Ising asymmetric ladder, with J₁, J₂, J₃, J₄, J₅ and h

Each cell of an infinite asymmetric ladder has spins a and b, each ±1. A prime marks a spin of the previous cell, and a double prime one of the cell before that. The energy is the sum over cells of w = J₁ab + J₂aa′ + J₃bb′ + J₄ab′ + J₅bb″ − h(a + b). Bound the least energy per cell, E₀, over all sequences, for (J₁, J₂, J₃, J₄, J₅, h) = (4, 1, 3, 3, 7, 11), (1, 2, 2, −2, 2, 6) and (1, 4, 3, 2, 1, 7).

Write a cell (a, b) as U = ++, X = +−, Y = −+ or D = −−. A sequence is a walk v → v′ on 16 states, the last two cells, and w(x) is the cost of appending x. For any function u, u(v′) − u(v) telescopes, so E₀ ≥ min [w + u(v′) − u(v)] over all steps. Any cycle's mean cost is an upper bound, and the best u reaches the minimum mean cycle.

For (4, 1, 3, 3, 7, 11), no step is cheaper than appending U to XD, so E₀ ≥ 4 − 1 − 3 − 3 − 7 − 22 = −32. Let fₖ(v) = min [w + fₖ₋₁(v′)], with f₀ = 0, be the least cost of k steps from v.

v | w(U) | w(X) | w(Y) | w(D) | f₁ | f₂ | f₃ | f₄
UU | −4 | −10 | 2 | 12 | −10 | −26 | −50 | −68
UX | −16 | −10 | 2 | 24 | −16 | −40 | −58 | −68
UY | −6 | −12 | 4 | 14 | −12 | −28 | −52 | −70
UD | −18 | −12 | 4 | 26 | −18 | −42 | −60 | −70
XU | −18 | 4 | −12 | 26 | −18 | −28 | −44 | −68
XX | −30 | 4 | −12 | 38 | −30 | −48 | −58 | −74
XY | −20 | 2 | −10 | 28 | −20 | −30 | −46 | −70
XD | −32 | 2 | −10 | 40 | −32 | −50 | −60 | −76
YU | −4 | −10 | 2 | 12 | −10 | −26 | −50 | −68
YX | −16 | −10 | 2 | 24 | −16 | −40 | −58 | −68
YY | −6 | −12 | 4 | 14 | −12 | −28 | −52 | −70
YD | −18 | −12 | 4 | 26 | −18 | −42 | −60 | −70
DU | −18 | 4 | −12 | 26 | −18 | −28 | −44 | −68
DX | −30 | 4 | −12 | 38 | −30 | −48 | −58 | −74
DY | −20 | 2 | −10 | 28 | −20 | −30 | −46 | −70
DD | −32 | 2 | −10 | 40 | −32 | −50 | −60 | −76

Cutting the walk into free pieces of k steps gives E₀ ≥ min fₖ/k = −32, −25, −20, −19. Karp's algorithm finds the cycle (UUXX), which gives E₀ ≤ −17, leaving gaps of 26%, 14%, 5.3%, 3.5%. Gaps are relative to the full range of the energy per cell, from the minimum to the maximum mean cycle, 57. Take u = min [fₖ + 17k] over k = 0 to 4. Then no excess Δ = w + u(v′) − u(v) + 17 is negative:

v | u | Δ(U) | Δ(X) | Δ(Y) | Δ(D)
UU | 0 | 13 | 0 | 17 | 20
UX | −7 | 7 | 0 | 23 | 32
UY | −2 | 13 | 0 | 21 | 24
UD | −9 | 7 | 0 | 27 | 36
XU | −1 | 0 | 15 | 4 | 35
XX | −14 | 0 | 21 | 16 | 53
XY | −3 | 0 | 15 | 8 | 39
XD | −16 | 0 | 21 | 20 | 57
YU | 0 | 13 | 0 | 17 | 20
YX | −7 | 7 | 0 | 23 | 32
YY | −2 | 13 | 0 | 21 | 24
YD | −9 | 7 | 0 | 27 | 36
DU | −1 | 0 | 15 | 4 | 35
DX | −14 | 0 | 21 | 16 | 53
DY | −3 | 0 | 15 | 8 | 39
DD | −16 | 0 | 21 | 20 | 57

Δ vanishes along XX → XU → UU → UX → XX, which repeats (UUXX), so E₀ = J₂ − J₅ − h = −17. No other cycle ties. A cheapest fault, …(UUXX) UYXX (UUXX)…, pays 4 on XU → UY. Now vary h ≥ 0 alone. As E₀ is concave, certificates at the crossings and limits (not shown) prove the whole table.

a ground state | E₀ | range
(XXYY) | −11 | 0 ≤ h ≤ 1
(UYXX) | (−21 − h)/2 | 1 ≤ h ≤ 9
(UUXX) | −6 − h | 9 ≤ h ≤ 18
(UUX) | −4h/3 | 18 ≤ h ≤ 27
(U) | 18 − 2h | h ≥ 27

For (1, 2, 2, −2, 2, 6), no step is cheaper than appending U to XY, so E₀ ≥ 1 − 2 + 2 − 2 − 2 − 12 = −15.

v | w(U) | w(X) | w(Y) | w(D) | f₁ | f₂ | f₃ | f₄
UU | −7 | −5 | 3 | 9 | −7 | −14 | −25 | −32
UX | −7 | 3 | −5 | 9 | −7 | −20 | −27 | −34
UY | −11 | −9 | 7 | 13 | −11 | −18 | −29 | −36
UD | −11 | −1 | −1 | 13 | −11 | −22 | −29 | −36
XU | −11 | −1 | −1 | 13 | −11 | −18 | −25 | −36
XX | −11 | 7 | −9 | 13 | −11 | −24 | −31 | −38
XY | −15 | −5 | 3 | 17 | −15 | −22 | −29 | −40
XD | −15 | 3 | −5 | 17 | −15 | −26 | −33 | −40
YU | −7 | −5 | 3 | 9 | −7 | −14 | −25 | −32
YX | −7 | 3 | −5 | 9 | −7 | −20 | −27 | −34
YY | −11 | −9 | 7 | 13 | −11 | −18 | −29 | −36
YD | −11 | −1 | −1 | 13 | −11 | −22 | −29 | −36
DU | −11 | −1 | −1 | 13 | −11 | −18 | −25 | −36
DX | −11 | 7 | −9 | 13 | −11 | −24 | −31 | −38
DY | −15 | −5 | 3 | 17 | −15 | −22 | −29 | −40
DD | −15 | 3 | −5 | 17 | −15 | −26 | −33 | −40

So E₀ ≥ min fₖ/k = −15, −13, −11, −10. Karp's algorithm finds the cycle (UXY), which gives E₀ ≤ −25/3, leaving gaps of 26%, 18%, 11%, 6.6%. Gaps are relative to the full range, 76/3. Take u = min [fₖ + (25/3)k] over k = 0 to 4. Then no excess Δ = w + u(v′) − u(v) + 25/3 is negative:

v | u | Δ(U) | Δ(X) | Δ(Y) | Δ(D)
UU | 0 | 4/3 | 0 | 22/3 | 12
UX | −10/3 | 2 | 22/3 | 0 | 34/3
UY | −4 | 4/3 | 0 | 46/3 | 20
UD | −16/3 | 0 | 16/3 | 6 | 52/3
XU | −8/3 | 0 | 20/3 | 6 | 56/3
XX | −22/3 | 2 | 46/3 | 0 | 58/3
XY | −20/3 | 0 | 20/3 | 14 | 80/3
XD | −28/3 | 0 | 40/3 | 6 | 76/3
YU | 0 | 4/3 | 0 | 22/3 | 12
YX | −10/3 | 2 | 22/3 | 0 | 34/3
YY | −4 | 4/3 | 0 | 46/3 | 20
YD | −16/3 | 0 | 16/3 | 6 | 52/3
DU | −8/3 | 0 | 20/3 | 6 | 56/3
DX | −22/3 | 2 | 46/3 | 0 | 58/3
DY | −20/3 | 0 | 20/3 | 14 | 80/3
DD | −28/3 | 0 | 40/3 | 6 | 76/3

Δ vanishes along XY → YU → UX → XY, which repeats (UXY), so E₀ = (3J₄ − J₁ − J₂ − J₃ − J₅ − 2h)/3 = −25/3. No other cycle ties. A cheapest fault, …(UXY) UUXY (UXY)…, pays 4/3 on YU → UU. Now vary J₄ alone.

a ground state | E₀ | range
(UXY) | (3J₄ − 19)/3 | J₄ ≤ −1
(UUX) | (J₄ − 21)/3 | −1 ≤ J₄ ≤ 1
(UYX) | (−19 − J₄)/3 | 1 ≤ J₄ ≤ 5
(UYXX) | (−11 − J₄)/2 | 5 ≤ J₄ ≤ 7
(UYDX) | −2 − J₄ | J₄ ≥ 7

For (1, 4, 3, 2, 1, 7), no step is cheaper than appending U to XD, so E₀ ≥ 1 − 4 − 3 − 2 − 1 − 14 = −23.

v | w(U) | w(X) | w(Y) | w(D) | f₁ | f₂ | f₃ | f₄
UU | −3 | 1 | −3 | 5 | −3 | −16 | −23 | −32
UX | −13 | 3 | −5 | 15 | −13 | −18 | −29 | −38
UY | −11 | −7 | 5 | 13 | −11 | −20 | −27 | −36
UD | −21 | −5 | 3 | 23 | −21 | −26 | −37 | −46
XU | −5 | 3 | −5 | 7 | −5 | −16 | −25 | −32
XX | −15 | 5 | −7 | 17 | −15 | −20 | −31 | −40
XY | −13 | −5 | 3 | 15 | −13 | −18 | −29 | −36
XD | −23 | −3 | 1 | 25 | −23 | −28 | −39 | −48
YU | −3 | 1 | −3 | 5 | −3 | −16 | −23 | −32
YX | −13 | 3 | −5 | 15 | −13 | −18 | −29 | −38
YY | −11 | −7 | 5 | 13 | −11 | −20 | −27 | −36
YD | −21 | −5 | 3 | 23 | −21 | −26 | −37 | −46
DU | −5 | 3 | −5 | 7 | −5 | −16 | −25 | −32
DX | −15 | 5 | −7 | 17 | −15 | −20 | −31 | −40
DY | −13 | −5 | 3 | 15 | −13 | −18 | −29 | −36
DD | −23 | −3 | 1 | 25 | −23 | −28 | −39 | −48

So E₀ ≥ min fₖ/k = −23, −14, −13, −12. Karp's algorithm finds the cycle (UYX), which gives E₀ ≤ −25/3, leaving gaps of 44%, 17%, 14%, 11%. Gaps are relative to the full range, 100/3. Take u = min [fₖ + (25/3)k] over k = 0 to 4. Then no excess Δ = w + u(v′) − u(v) + 25/3 is negative:

v | u | Δ(U) | Δ(X) | Δ(Y) | Δ(D)
UU | 0 | 16/3 | 14/3 | 2 | 2/3
UX | −14/3 | 0 | 28/3 | 10/3 | 40/3
UY | −10/3 | 2/3 | 0 | 40/3 | 12
UD | −38/3 | 0 | 28/3 | 58/3 | 88/3
XU | 0 | 10/3 | 20/3 | 0 | 8/3
XX | −20/3 | 0 | 40/3 | 10/3 | 52/3
XY | −14/3 | 0 | 10/3 | 38/3 | 46/3
XD | −44/3 | 0 | 40/3 | 58/3 | 100/3
YU | 0 | 16/3 | 14/3 | 2 | 2/3
YX | −14/3 | 0 | 28/3 | 10/3 | 40/3
YY | −10/3 | 2/3 | 0 | 40/3 | 12
YD | −38/3 | 0 | 28/3 | 58/3 | 88/3
DU | 0 | 10/3 | 20/3 | 0 | 8/3
DX | −20/3 | 0 | 40/3 | 10/3 | 52/3
DY | −14/3 | 0 | 10/3 | 38/3 | 46/3
DD | −44/3 | 0 | 40/3 | 58/3 | 100/3

Δ vanishes along YX → XU → UY → YX, which repeats (UYX), so E₀ = (−J₁ − J₂ − J₃ − J₄ − J₅ − 2h)/3 = −25/3. No other cycle ties. A cheapest fault, …(UYX) UYUDUYX (UYX)…, pays 2/3 on UY → YU and 2/3 on YU → UD, or 4/3 in all. Now vary J₄ alone.

a ground state | E₀ | range
(UXY) | (3J₄ − 23)/3 | J₄ ≤ −2/3
(UYXY) | (J₄ − 16)/2 | −2/3 ≤ J₄ ≤ 2/5
(UYX) | (−23 − J₄)/3 | 2/5 ≤ J₄ ≤ 4
(UD) | −5 − J₄ | J₄ ≥ 4